NH₃⁹⁺ as a puckered square: a lower bound from the local energy of a combination of Slater functions

An electron moves around these fixed nuclei, with positions (x, y, z) in bohr:
  1: charge 7 at (0.002, 0, 0.001)
  2: charge 1 at (−0.18, 0.182, −0.117)
  3: charge 1 at (−0.18, −0.182, −0.117)
  4: charge 1 at (−0.362, 0, 0.001)
E is the ground-state energy. In atomic units, without the constant repulsion between the nuclei, H = −∇²/2 + V, where V is the sum over the nuclei of −(charge)/(distance from the nucleus). Write Δ for ∇².
A variational calculation with many Gaussians gives E ≈ −34.174 (computed). The task is to prove a lower bound without a basis set.

Terms that are alike share a coefficient, and are written as sums:
  Σ is over all the nuclei
  Σ_A is over nucleus 1
  Σ_B is over nuclei 2 and 3
  Σ_C is over nucleus 4
  Σ_K is over the pairs (1, 2) and (1, 3), 0.28 apart
  Σ_L is over the pairs (2, 4) and (3, 4), 0.28 apart
  Σ_M is over the pair (1, 4), 0.36 apart
  Σ_N is over the pair (2, 3), 0.36 apart
  Σ_T is over the triple (1, 2, 3)
  Σ_U is over the triples (1, 2, 4) and (1, 3, 4)
Inside a sum, a, b and d are the electron's distances from the first, second and third nucleus. So |∇a| = 1 and Δa = 2/a, and c = ∇a·∇b is the cosine of the angle between the directions to the two nuclei. Also r² = x² + y² + z².

For a positive function P, which may have cusps but no kink across a surface, the local energy of φ = P is
  W = Hφ/φ = V − ΔP/(2P).
For any state ψ, integration by parts gives ⟨ψ|H − W|ψ⟩ = ∫|∇ψ − ψ∇φ/φ|²/2 ≥ 0, so E ≥ inf W (Barta's inequality). If P is a linear combination of fixed functions, W ≥ a given bound is one linear constraint on the coefficients for each point, so the best bound comes from linear programs, and needs no integrals. Only a few constraints are active. Adding a multiple of f to P changes W at the rate ((V − W)f − Δf/2)/P. The sum of these rates, weighted by the active constraints' Lagrange multipliers, is the rate at which the best bound starts to change, so it gives the coefficient's sign. The exception is an f that outgrows P far away, as a negative coefficient would then make P negative. Limits are for ε → 0⁺. Where W diverges, the constraint is that its leading coefficient is not negative, and the rates are those of that coefficient. The rates use the printed coefficients. Multipliers and optimized values are only computed. The multipliers add up to 1, apart from those where W diverges, and negligible ones are left out. “Proved” means that P > 0 and W ≥ the bound were verified for all configurations by interval arithmetic on boxes, with 1/r as a coordinate far away, and with each pole bounded through its coefficient. Proved bounds are rounded down, and the gaps and their percentages come from the bounds and E as printed.

Far away, W tends to −k²/2 if P falls off as exp(−kr), so the bound can only approach E if k ≤ √(−2E) ≈ 8.27. Start with equal orbitals on all the nuclei, P = Σ(exp(−7.3a)). At a nucleus, W has a pole with coefficient 7.3/P minus the charge. For one nucleus of each kind:
  nucleus 1: P ≈ 1.323, coefficient −1.482
  nucleus 2: P ≈ 1.323, coefficient 4.518
  nucleus 4: P ≈ 1.323, coefficient 4.518
A negative pole leaves W unbounded below, so this gives no bound.

Each new term comes from a scan of simple ones, with exponents and constants sized from the variational calculation. Every candidate in turn is added, with all the coefficients roughly optimized, and is set aside if that fails or makes them very large. One of the rest is picked by how close its bound comes to the computed E, with a penalty for a long formula. The other candidates shown are sampled afterwards, favouring those that gain, but leaving out any that beat it or nearly tie. Pairs of the candidates shown are tried too, though some may be skipped. A pair is kept only if it looks clearly better than those tried that include the term picked and have no tiny coefficient. The search also tries dropping a term that it added earlier. These tries are reported only when they are adopted.

Round 1. About 150 candidates are tried for a term βf, including these:
  f = Σ_A(exp(−7.3a)), Δf = Σ_A((53.29 − 14.6/a) exp(−7.3a)).
  f = Σ_K(exp(−7.3a)/(0.5 + b)), Δf = Σ_K((−14.6/(a(0.5 + b)) + 53.29/(0.5 + b) − 2/(b(0.5 + b)²) + 14.6c/(0.5 + b)² + 2/(0.5 + b)³) exp(−7.3a)).
  f = Σ_U(exp(−2.5a − 2.5b − 2.5d)).
  f = Σ_N((a − b) exp(−7.3a) + (b − a) exp(−7.3b)), Δf = Σ_N((2/a − 14.6(a − b)/a − 2/b + 14.6(c − 1) + 53.29(a − b)) exp(−7.3a) + (−2/a + 2/b − 14.6(b − a)/b + 14.6(c − 1) + 53.29(b − a)) exp(−7.3b)).
  f = Σ_N(exp(−3.65a − 3.65b)), Δf = Σ_N((−7.3/a − 7.3/b + 26.645(1 + c)) exp(−3.65a − 3.65b)).
  f = Σ_C(a exp(−10a)), Δf = Σ_C((2/a − 40 + 100a) exp(−10a)).
  f = z² exp(−7.3√(0.03 + r²))/(0.03 + r²), Δf = (2/(0.03 + r²) − 51.1z²/((0.03 + r²)√(0.03 + r²)) − 14z²/(0.03 + r²)² + 53.29r²z²/(0.03 + r²)² + 36.5r²z²/((0.03 + r²)²√(0.03 + r²)) + 8r²z²/(0.03 + r²)³) exp(−7.3√(0.03 + r²)).
With all the coefficients optimized again:
  f | best β | bound
  Σ_A(exp(−7.3a)) | 19 | −41
  Σ_K(exp(−7.3a)/(0.5 + b)) | 4.4 | −38
  Σ_U(exp(−2.5a − 2.5b − 2.5d)) | −1.1 | −78
  Σ_N((a − b) exp(−7.3a) + (b − a) exp(−7.3b)) | no bound
  Σ_N(exp(−3.65a − 3.65b)) | −2.2 | −93
  Σ_C(a exp(−10a)) | no bound
  z² exp(−7.3√(0.03 + r²))/(0.03 + r²) | no bound
Keep Σ_K(exp(−7.3a)/(0.5 + b)), so that P = Σ(exp(−7.3a)) + β Σ_K(exp(−7.3a)/(0.5 + b)).
With β = 4, E ≥ −38.4 is proved, which leaves a gap of 4.2 to the computed E.
At the optimum, the active constraint is:
  (1) (−0.19, 0, 0.12), 0.21 from nucleus 4: multiplier 1

Round 2. About 150 candidates are tried for a term γf, including these:
  f = Σ_K(exp(−10a − 10b)), Δf = Σ_K((−20/a − 20/b + 200 + 200c) exp(−10a − 10b)).
  f = Σ_L(ab exp(−5a − 5b)), Δf = Σ_L((2a/b + 2b/a − 10a(2 + c) − 10b(2 + c) + 2c + 50ab(1 + c)) exp(−5a − 5b)).
  f = Σ_K(exp(−5a − 5b)), Δf = Σ_K((−10/a − 10/b + 50 + 50c) exp(−5a − 5b)).
  f = Σ_K(exp(−7.3a)/(0.2 + b)), Δf = Σ_K((−14.6/(a(0.2 + b)) + 53.29/(0.2 + b) − 2/(b(0.2 + b)²) + 14.6c/(0.2 + b)² + 2/(0.2 + b)³) exp(−7.3a)).
With all the coefficients optimized again:
  f | rate at (1) | best γ | bound
  Σ_K(exp(−10a − 10b)) | −0.29 | −6.4 | −37.1
  Σ_L(ab exp(−5a − 5b)) | 0.069 | 12 | −37.9
  Σ_K(exp(−5a − 5b)) | −0.079 | no gain (meaning under about 1% of what is left to gain)
  Σ_K(exp(−7.3a)/(0.2 + b)) | −0.68 | −2.3 | −37.5
Keep Σ_K(exp(−10a − 10b)), so that P = Σ(exp(−7.3a)) + β Σ_K(exp(−7.3a)/(0.5 + b)) + γ Σ_K(exp(−10a − 10b)).
With γ = −6 and β = 5.4, E ≥ −37.2 is proved, which leaves a gap of 3.0.

Round 3. So far k = 7.3. Try other values in P = Σ(exp(−ka)) + β Σ_K(exp(−ka)/(0.5 + b)) + γ Σ_K(exp(−10a − 10b)), optimizing the coefficients for each:
  k = 5.9: set aside (meaning that the optimization failed, or made a coefficient far larger)
  k = 6.6: set aside
  k = 7.1: set aside
  k = 7.3: −37.08
  k = 7.7: −38.65
  k = 8.2: −41.01
So k stays at 7.3.

Round 4. About 150 candidates are tried for a term δf, including these:
  f = Σ_M(exp(−5.84a − 1.46b)), Δf = Σ_M((−11.68/a − 2.92/b + 2.1316(17 + 8c)) exp(−5.84a − 1.46b)).
  f = Σ_B(a² exp(−7.3a)), Δf = Σ_B((6 − 43.8a + 53.29a²) exp(−7.3a)). It outgrows P far away, so δ ≥ 0.
  f = Σ_L((a + b) exp(−3.65a − 3.65b)), Δf = Σ_L((2/a − 7.3(a + b)/a + 2/b − 7.3(a + b)/b − 14.6(1 + c) + 26.645(1 + c)(a + b)) exp(−3.65a − 3.65b)). It outgrows P far away, so δ ≥ 0.
  f = Σ_L((a − b)² exp(−3.65a − 3.65b)), Δf = Σ_L((4(a − b)/a − 7.3(a − b)²/a − 4(a − b)/b − 7.3(a − b)²/b + 4(1 − c) + 26.645(1 + c)(a − b)²) exp(−3.65a − 3.65b)).
With all the coefficients optimized again:
  f | best δ | bound
  Σ_M(exp(−5.84a − 1.46b)) | 1.6 | −36.48
  Σ_B(a² exp(−7.3a)) | 5.5 | −36.88
  Σ_L((a + b) exp(−3.65a − 3.65b)) | 1.0 | −36.63
  Σ_L((a − b)² exp(−3.65a − 3.65b)) | −9.2 | −36.70
Keep Σ_M(exp(−5.84a − 1.46b)), so that P = Σ(exp(−7.3a)) + β Σ_K(exp(−7.3a)/(0.5 + b)) + γ Σ_K(exp(−10a − 10b)) + δ Σ_M(exp(−5.84a − 1.46b)).
With δ = 2, γ = −8 and β = 8.1, E ≥ −36.6 is proved, which leaves a gap of 2.4.
At the optimum, the active constraints are:
  (1) (0.13, 0, 0.12), 0.17 from nucleus 1: multiplier 0.93
  (2) (−0.13, 0.13, −0.08), 0.081 from nucleus 2: multiplier 0.06
  (3) (−0.21, 0, 0.21), 0.26 from nucleus 4: multiplier 0.01
  (4) (0.002 + ε, 0, 0.001), on nucleus 1: the coefficient of 1/ε in W, multiplier 0.66

Round 5. About 150 candidates are tried for a term ηf, including these:
  f = Σ_K(ab exp(−10a − 10b)), Δf = Σ_K((2a/b + 2b/a − 20a(2 + c) − 20b(2 + c) + 2c + 200ab(1 + c)) exp(−10a − 10b)).
  f = Σ_M((a − b) exp(−7.3a)), Δf = Σ_M((2/a − 14.6(a − b)/a − 2/b + 14.6(c − 1) + 53.29(a − b)) exp(−7.3a)).
  f = Σ_K(ab exp(−3.65a − 3.65b)), Δf = Σ_K((2a/b + 2b/a − 7.3a(2 + c) − 7.3b(2 + c) + 2c + 26.645ab(1 + c)) exp(−3.65a − 3.65b)). It outgrows P far away, so η ≥ 0.
  f = Σ_N(b exp(−7.3a) + a exp(−7.3b)), Δf = Σ_N((2/b − 14.6b/a + 53.29b − 14.6c) exp(−7.3a) + (2/a − 14.6a/b + 53.29a − 14.6c) exp(−7.3b)). It outgrows P far away, so η ≥ 0.
With all the coefficients optimized again:
  f | rates at (1), (2), (3), (4) | weighted sum | best η | bound
  Σ_K(ab exp(−10a − 10b)) | −0.0011, 0.0057, −0.0026, −0.0015 | −0.0017 | −100 | −36.46
  Σ_M((a − b) exp(−7.3a)) | −0.22, 0.27, 0.28, −0.050 | −0.22 | −8.1 | −35.42
  Σ_K(ab exp(−3.65a − 3.65b)) | −0.0013, −0.073, 0.11, −0.0091 | −0.010 | no gain
  Σ_N(b exp(−7.3a) + a exp(−7.3b)) | −0.096, 0.42, −0.0055, −0.023 | −0.079 | no gain
Keep Σ_M((a − b) exp(−7.3a)), so that P = Σ(exp(−7.3a)) + β Σ_K(exp(−7.3a)/(0.5 + b)) + γ Σ_K(exp(−10a − 10b)) + δ Σ_M(exp(−5.84a − 1.46b)) + η Σ_M((a − b) exp(−7.3a)).
With η = −8, δ = 12.5, γ = −4 and β = 6, E ≥ −35.44 is proved, which leaves a gap of 1.3.
At the optimum, the active constraints are:
  (1) (0.05, 0, 0.09), 0.10 from nucleus 1: multiplier 0.46
  (2) (−0.17, 0, −0.22), 0.21 from nuclei 2 and 3: multiplier 0.38
  (3) (−0.13, 0.11, −0.08), 0.095 from nucleus 2: multiplier 0.16

Round 6. About 150 candidates are tried for a term ζf, including these:
  f = Σ_C(a³ exp(−7.3a)), Δf = Σ_C((12a − 58.4a² + 53.29a³) exp(−7.3a)). It outgrows P far away, so ζ ≥ 0.
  f = Σ_N(exp(−7.3b)/(0.5 + a) + exp(−7.3a)/(0.5 + b)), Δf = Σ_N((−14.6/(a(0.5 + b)) + 53.29/(0.5 + b) − 2/(b(0.5 + b)²) + 14.6c/(0.5 + b)² + 2/(0.5 + b)³) exp(−7.3a) + (−14.6/(b(0.5 + a)) + 53.29/(0.5 + a) − 2/(a(0.5 + a)²) + 14.6c/(0.5 + a)² + 2/(0.5 + a)³) exp(−7.3b)).
  f = Σ_L((b − a) exp(−7.3b)), Δf = Σ_L((−2/a + 2/b − 14.6(b − a)/b + 14.6(c − 1) + 53.29(b − a)) exp(−7.3b)).
  f = Σ_T((a + b + d) exp(−2.5a − 2.5b − 2.5d)).
  f = Σ_K(exp(−1.46a − 5.84b)), Δf = Σ_K((−2.92/a − 11.68/b + 2.1316(17 + 8c)) exp(−1.46a − 5.84b)).
  f = Σ_K(exp(−5a − 5b)).
  f = Σ_K(exp(−3.65a − 7.3b)), Δf = Σ_K((−7.3/a − 14.6/b + 13.3225(5 + 4c)) exp(−3.65a − 7.3b)).
With all the coefficients optimized again:
  f | rates at (1), (2), (3) | weighted sum | best ζ | bound
  Σ_C(a³ exp(−7.3a)) | −0.0093, 0.00037, −0.0068 | −0.0052 | no gain
  Σ_N(exp(−7.3b)/(0.5 + a) + exp(−7.3a)/(0.5 + b)) | −0.70, 2.2, 3.1 | 1.0 | 5.6 | −35.09
  Σ_L((b − a) exp(−7.3b)) | −0.0071, 0.29, 0.25 | 0.15 | 0.95 | −35.32
  Σ_T((a + b + d) exp(−2.5a − 2.5b − 2.5d)) | −0.19, 0.36, −0.054 | 0.041 | no gain
  Σ_K(exp(−1.46a − 5.84b)) | −0.63, 0.83, 1.9 | 0.33 | 9.2 | −35.13
  Σ_K(exp(−5a − 5b)) | −0.39, 0.21, 1.6 | 0.16 | 6.4 | −35.18
  Σ_K(exp(−3.65a − 7.3b)) | −0.33, 0.088, 2.0 | 0.20 | 2.2 | −35.24
Keep Σ_N(exp(−7.3b)/(0.5 + a) + exp(−7.3a)/(0.5 + b)), so that P = Σ(exp(−7.3a)) + β Σ_K(exp(−7.3a)/(0.5 + b)) + γ Σ_K(exp(−10a − 10b)) + δ Σ_M(exp(−5.84a − 1.46b)) + η Σ_M((a − b) exp(−7.3a)) + ζ Σ_N(exp(−7.3b)/(0.5 + a) + exp(−7.3a)/(0.5 + b)).
With ζ = 6, η = −100, δ = 150, γ = −25 and β = 42.6, E ≥ −35.11 is proved, which leaves a gap of 0.94.
At the optimum, the active constraints are:
  (1) (−0.04, 0, −0.27), 0.27 from nucleus 1: multiplier 0.825
  (2) (−0.1, 0.14, −0.07), 0.10 from nucleus 2: multiplier 0.17
  (3) (−0.39, 0, −0.02), 0.035 from nucleus 4: multiplier 0.005

Round 7. About 140 candidates are tried for a term κf, including these:
  f = Σ_K(exp(−5a − 5b)).
  f = Σ_K(exp(−3.65a − 3.65b)/(a + b)), Δf = Σ_K((−7.3/(a(a + b)) − 7.3/(b(a + b)) + 26.645(1 + c)/(a + b) − 2/(a(a + b)²) − 2/(b(a + b)²) + 14.6(1 + c)/(a + b)² + 4(1 + c)/(a + b)³) exp(−3.65a − 3.65b)).
  f = x² exp(−7.3√(0.1 + r²))/(0.1 + r²), Δf = (2/(0.1 + r²) − 51.1x²/((0.1 + r²)√(0.1 + r²)) − 14x²/(0.1 + r²)² + 53.29r²x²/(0.1 + r²)² + 36.5r²x²/((0.1 + r²)²√(0.1 + r²)) + 8r²x²/(0.1 + r²)³) exp(−7.3√(0.1 + r²)).
  f = Σ_N(ab exp(−10a − 10b)), Δf = Σ_N((2a/b + 2b/a − 20a(2 + c) − 20b(2 + c) + 2c + 200ab(1 + c)) exp(−10a − 10b)).
  f = x² exp(−7.3√(0.03 + r²))/(0.03 + r²), Δf = (2/(0.03 + r²) − 51.1x²/((0.03 + r²)√(0.03 + r²)) − 14x²/(0.03 + r²)² + 53.29r²x²/(0.03 + r²)² + 36.5r²x²/((0.03 + r²)²√(0.03 + r²)) + 8r²x²/(0.03 + r²)³) exp(−7.3√(0.03 + r²)).
The rates are left out, because not all their weighted sums are reliable.
With all the coefficients optimized again:
  f | best κ | bound
  Σ_K(exp(−5a − 5b)) | 16 | −35.03
  Σ_K(exp(−3.65a − 3.65b)/(a + b)) | 5.3 | −34.98
  x² exp(−7.3√(0.1 + r²))/(0.1 + r²) | −29 | −34.91
  Σ_N(ab exp(−10a − 10b)) | 1200 | −35.06
  x² exp(−7.3√(0.03 + r²))/(0.03 + r²) | −3.4 | −35.01
Keep x² exp(−7.3√(0.1 + r²))/(0.1 + r²), so that P = Σ(exp(−7.3a)) + β Σ_K(exp(−7.3a)/(0.5 + b)) + γ Σ_K(exp(−10a − 10b)) + δ Σ_M(exp(−5.84a − 1.46b)) + η Σ_M((a − b) exp(−7.3a)) + ζ Σ_N(exp(−7.3b)/(0.5 + a) + exp(−7.3a)/(0.5 + b)) + κx² exp(−7.3√(0.1 + r²))/(0.1 + r²).
With κ = −30, ζ = 5, η = −90, δ = 137, γ = −18 and β = 35.3, E ≥ −34.93 is proved, which leaves a gap of 0.76.

In all, P = Σ(exp(−7.3a)) + 35.3 Σ_K(exp(−7.3a)/(0.5 + b)) − 18 Σ_K(exp(−10a − 10b)) + 137 Σ_M(exp(−5.84a − 1.46b)) − 90 Σ_M((a − b) exp(−7.3a)) + 5 Σ_N(exp(−7.3b)/(0.5 + a) + exp(−7.3a)/(0.5 + b)) − 30x² exp(−7.3√(0.1 + r²))/(0.1 + r²)
gives E ≥ −34.93. The gap is 2.2% of the binding energy, −E.